Barta's rule for the Hubbard model on a tetrahedron

The bonds ⟨ij⟩ are 1–2, 1–3, 1–4, 2–3, 2–4, 3–4. N electrons hop with amplitude −t, and a doubly occupied site costs U. Does Barta's rule, that E₀ ≥ min Hψ/ψ for positive ψ, apply to the lowest level E₀ of the sector named? Enclose that level.
  (a) N = 5; t = 1; U = 2; Sᶻ = 1/2; even under the site swap (1 2)(3 4) and even under the site swap (1 3)(2 4)
  (b) N = 5; t = 1; U = −4; Sᶻ = 1/2; even under the site swap (1 2)(3 4) and even under the site swap (1 3)(2 4)
  (c) N = 5; t = 1; U = 8; Sᶻ = 1/2; even under the site swap (1 2)(3 4) and even under the site swap (1 3)(2 4)
  (d) N = 5; t = 2; U = 1; Sᶻ = 1/2; even under the site swap (1 2)(3 4) and even under the site swap (1 3)(2 4)

Bounds are rounded outwards (lower ones down, upper ones up). Percentages come from the rounded numbers as printed.

(a) Label an empty site 0 and a full one 2, and order the creation operators by site, ↑ before ↓. A symmetry relabels them, and reordering gives a sign. The amplitudes (with their weights) are ψ₁ on 22↑0 (4), ψ₂ on 2↑20 (4), ψ₃ on 2↑↑↓ (4), ψ₄ on 2↑↓↑ (4), ψ₅ on 2↑02 (4), ψ₆ on 2↓↑↑ (4). The weight w counts the configurations that share an amplitude, up to a sign. H is symmetric for the squared norm Σ wψ², and ⟨H⟩ = Σ wψ(Hψ)/Σ wψ². Now
  (Hψ)₁ = 3ψ₁ + ψ₂ + ψ₃ − ψ₄ + ψ₅
  (Hψ)₂ = ψ₁ + 3ψ₂ − ψ₃ + ψ₅ + ψ₆
  (Hψ)₃ = ψ₁ − ψ₂ + ψ₃ − ψ₄ − ψ₆
  (Hψ)₄ = −ψ₁ − ψ₃ + ψ₄ + ψ₅ − ψ₆
  (Hψ)₅ = ψ₁ + ψ₂ + ψ₄ + 3ψ₅ − ψ₆
  (Hψ)₆ = ψ₂ − ψ₃ − ψ₄ − ψ₅ + ψ₆
The rule needs every off-diagonal element of H to be negative or zero. Around ψ₂ → ψ₁ → ψ₅ → ψ₂ the elements are 1, 1, 1. An odd number are positive, and changing the signs of amplitudes keeps the elements' product. So they cannot all be made negative, and the rule does not apply.

For an upper bound, ψ = (0, 0, 1, 1, 0, 1) has Hψ = (0, 0, −1, −1, 0, −1) and ⟨H⟩ = (−4 − 4 − 4)/(4 + 4 + 4) = −1.

Making every off-diagonal element negative can only lower E₀, as replacing ψ by |ψ| shows, and then the rule holds. That matrix maps (5, 5, 8, 8, 5, 8) to (−11, −11, −18, −18, −11, −18), so E₀ ≥ −9/4 = −2.25. Completing squares keeps the signs:
  ⟨ψ|H + 1|ψ⟩ = 2(ψ₁ − ψ₂ + 2ψ₃ − ψ₄ − ψ₆)² + (2/3)(−ψ₁ − ψ₂ + 3ψ₄ + 2ψ₅ − 3ψ₆)² + (8/15)(5ψ₁ + 2ψ₂ + 2ψ₅)² + (8/35)(7ψ₂ + 2ψ₅)² + (72/7)ψ₅² ≥ 0,
so E₀ ≥ −1. The bounds meet, so E₀ = −1.

(b) Now
  (Hψ)₁ = −9ψ₁ + ψ₂ + ψ₃ − ψ₄ + ψ₅
  (Hψ)₂ = ψ₁ − 9ψ₂ − ψ₃ + ψ₅ + ψ₆
  (Hψ)₃ = ψ₁ − ψ₂ − 5ψ₃ − ψ₄ − ψ₆
  (Hψ)₄ = −ψ₁ − ψ₃ − 5ψ₄ + ψ₅ − ψ₆
  (Hψ)₅ = ψ₁ + ψ₂ + ψ₄ − 9ψ₅ − ψ₆
  (Hψ)₆ = ψ₂ − ψ₃ − ψ₄ − ψ₅ − 5ψ₆
Around ψ₂ → ψ₁ → ψ₅ → ψ₂ the elements are 1, 1, 1, so again the rule does not apply.

For an upper bound, ψ = (4, −2, −1, 1, −2, 0) has Hψ = (−42, 21, 10, −10, 21, 0) and ⟨H⟩ = (−672 − 168 − 40 − 40 − 168)/(64 + 16 + 4 + 4 + 16) = −136/13 ≤ −10.4615. Yet (1, 1, 1, 1, 1, 1) goes to (−7, −7, −7, −7, −7, −7), from which the rule would give the false E₀ ≥ −7.

With its off-diagonal elements made negative, H maps (12, 12, 5, 5, 12, 5) to (−142, −142, −59, −59, −142, −59), so E₀ ≥ −71/6 ≥ −11.8334. Better,
  ⟨ψ|H + 21/2|ψ⟩ = (2/3)(3ψ₁ + 2ψ₂ + 2ψ₃ − 2ψ₄ + 2ψ₅)² + (2/15)(5ψ₂ − 10ψ₃ + 4ψ₄ + 2ψ₅ + 6ψ₆)² + (14/5)(2ψ₄ + ψ₅ − 2ψ₆)² + (2/3)(3ψ₃ + 2ψ₄ + 2ψ₆)² + (2/15)(5ψ₄ + 2ψ₆)² + (14/5)ψ₆² ≥ 0,
so E₀ ≥ −21/2.

Hence −10.5 ≤ E₀ ≤ −10.4615, a gap of 1.6% of the trial energy's depth below the best unsymmetrized configuration (at −8). Numerically (uncertified) E₀ ≈ −10.4641, so the lower bound has 93% of the slack.

(c) Now
  (Hψ)₁ = 15ψ₁ + ψ₂ + ψ₃ − ψ₄ + ψ₅
  (Hψ)₂ = ψ₁ + 15ψ₂ − ψ₃ + ψ₅ + ψ₆
  (Hψ)₃ = ψ₁ − ψ₂ + 7ψ₃ − ψ₄ − ψ₆
  (Hψ)₄ = −ψ₁ − ψ₃ + 7ψ₄ + ψ₅ − ψ₆
  (Hψ)₅ = ψ₁ + ψ₂ + ψ₄ + 15ψ₅ − ψ₆
  (Hψ)₆ = ψ₂ − ψ₃ − ψ₄ − ψ₅ + 7ψ₆
Around ψ₂ → ψ₁ → ψ₅ → ψ₂ the elements are 1, 1, 1, so again the rule does not apply.

For an upper bound, ψ = (0, 0, 1, 1, 0, 1) has Hψ = (0, 0, 5, 5, 0, 5) and ⟨H⟩ = (20 + 20 + 20)/(4 + 4 + 4) = 5.

With its off-diagonal elements made negative, H maps (1, 1, 4, 4, 1, 4) to (5, 5, 18, 18, 5, 18), so E₀ ≥ 9/2 = 4.5. Better,
  ⟨ψ|H − 5|ψ⟩ = 2(ψ₁ − ψ₂ + 2ψ₃ − ψ₄ − ψ₆)² + (2/3)(−ψ₁ − ψ₂ + 3ψ₄ + 2ψ₅ − 3ψ₆)² + (16/21)(7ψ₁ + ψ₂ + ψ₅)² + (4/7)(8ψ₂ + ψ₅)² + 36ψ₅² ≥ 0,
so E₀ ≥ 5. The bounds meet, so E₀ = 5.

(d) Now
  (Hψ)₁ = 2ψ₂ + 2ψ₃ − 2ψ₄ + 2ψ₅
  (Hψ)₂ = 2ψ₁ − 2ψ₃ + 2ψ₅ + 2ψ₆
  (Hψ)₃ = 2ψ₁ − 2ψ₂ − ψ₃ − 2ψ₄ − 2ψ₆
  (Hψ)₄ = −2ψ₁ − 2ψ₃ − ψ₄ + 2ψ₅ − 2ψ₆
  (Hψ)₅ = 2ψ₁ + 2ψ₂ + 2ψ₄ − 2ψ₆
  (Hψ)₆ = 2ψ₂ − 2ψ₃ − 2ψ₄ − 2ψ₅ − ψ₆
Around ψ₂ → ψ₁ → ψ₅ → ψ₂ the elements are 2, 2, 2, so again the rule does not apply.

For an upper bound, ψ = (0, 0, 1, 1, 0, 1) has Hψ = (0, 0, −5, −5, 0, −5) and ⟨H⟩ = (−20 − 20 − 20)/(4 + 4 + 4) = −5.

With its off-diagonal elements made negative, H maps (8, 8, 9, 9, 8, 9) to (−68, −68, −77, −77, −68, −77), so E₀ ≥ −77/9 ≥ −8.5556. Better,
  ⟨ψ|H + 5|ψ⟩ = 4(ψ₁ − ψ₂ + 2ψ₃ − ψ₄ − ψ₆)² + (4/3)(−ψ₁ − ψ₂ + 3ψ₄ + 2ψ₅ − 3ψ₆)² + (4/33)(11ψ₁ + 8ψ₂ + 8ψ₅)² + (4/209)(19ψ₂ + 8ψ₅)² + (108/19)ψ₅² ≥ 0,
so E₀ ≥ −5. The bounds meet, so E₀ = −5.